The spin of three strongly repelling electrons on a seven-site cluster with 19 bonds

The seven sites have one orbital each, and the 19 bonds are 1–2–…–7, 1–3, 1–4, 1–6, 1–7, 2–4, 2–5, 2–6, 2–7, 3–5, 3–6, 3–7, 4–7 and 5–7. The Hamiltonian is H = −t Σ hᵢⱼ + U Σ nᵢ↑nᵢ↓, where hᵢⱼ = Σσ (c†ᵢσ cⱼσ + h.c.) hops along a bond. Here t = −1, so energies are in units of |t|.

This finite Hubbard model holds three electrons, and E(S) is its lowest energy with total spin S. Which spin does the ground state have at large U, and from which U on can that be proved?

Each U that suffices for the proof is rounded up (after a tiny safety margin that can shift even round values), as are bounds marked ≤, and any U up to which a trial state wins is rounded down. Ratios and percentages come from the printed numbers.

The one-electron levels are −2, −1.4641, −1 (twice), 0 (twice) and 5.4641. The fully polarized state fills the lowest three, for an energy of −4.4641 at any U. Let T be the hopping, P project on states with no doubly occupied site, and Q = 1 − P. At U = ∞ only PTP is left.

S | multiplets in P | in Q | lowest of T | lowest of PTP
1/2 | 70 | 42 | −5.4641 | −4.2787
3/2 | 35 | 0 | −4.4641 | −4.4641

The quartet wins at U = ∞, and since that state feels no repulsion, its energy E* ≈ −4.4641 is an upper bound at every U. For another spin, let γ be the height of PTP above E*, and κ the depth of T below E*, so that Q(H − E*)Q ≥ U − κ. With B = QTP, the Schur complement shows that this spin lies above E* once U > κ + ‖B(PTP − E*)⁻¹B†‖, and more crudely once U > κ + ‖B‖²/γ. For S = 1/2 the crude value is about 1.0000 + 24.84/0.1854. Keeping all of QHQ gives the exact U at which the spin passes E*. Each value is rounded up and verified (0.01 s in all), and covers every larger U.

S | κ | γ | ‖B‖² | U that suffices: crude | with the resolvent | with all of QHQ
1/2 | 1.0000 | 0.1854 | 24.84 | 135 | 9.24 | 5.51

So the ground state is a quartet for every U ≥ 5.51. The crude test asks for 25 times that, and the resolvent for 1.68 times. Trial states show where full polarization fails. Moving the top electron to the lowest orbital with its spin reversed gains 1.0000, and costs U times the double occupancy Σ⟨nᵢ↑⟩⟨nᵢ↓⟩ = 4×0.375×0.250 ≈ 0.375. A Gutzwiller factor g on the doubly occupied amplitudes trades one for the other.

g | ⟨T⟩ − E* ≤ | double occupancy ≤ | beats E* for U <
1 | −0.9999 | 0.37501 | 2.66
0.7 | −0.8683 | 0.22721 | 3.82
0.5 | −0.5885 | 0.13044 | 4.51
0.3 | −0.1200 | 0.05124 | 2.34
0.2 | 0.1831 | 0.02344 | never

The best state with one reversed spin beats E* up to U = 5.5. The threshold for full polarization therefore lies between 5.5 and 5.51. The table's best Gutzwiller state gets to 82% of the latter. Uncertified values of E(S) − E*, for the spins that depend on U, are:

U | S = 1/2
0.5 | −0.826
1 | −0.676
2 | −0.439
5 | −0.040
10 | 0.142
20 | 0.179

Other electron numbers N < 7 go the same way.

N | E* | other S | κ | γ | ‖B‖² | U with the resolvent | with all of QHQ
2 | −3.4641 (S = 1) | 0 | 0.5359 | 0.2346 | 22.00 | 8.96 | 4.96
4 | −5.4641 (S = 2) | 0 | 1.4641 | 0.5174 | 30.00 | 9.65 | 5.38
4 | the same | 1 | 1.0000 | 0.2344 | 26.00 | 9.28 | 5.5
5 | −5.8875 (S = 3/2) | 1/2 | 2.0407 | 0.1533 | 30.00 | 37.5 | 32.8
5 | the same | 5/2 | −0.4234 | 0.4234 | 0.00 | 0 | 0
6 | −5.4641 (S = 3) | 0 | 3.4641 | 2.0146 | 32.00 | 10.7 | 5.41
6 | the same | 1 | 3.4641 | 1.0918 | 28.00 | 14.3 | 8.99
6 | the same | 2 | 2.0000 | 0.5938 | 20.00 | 14.3 | 10.1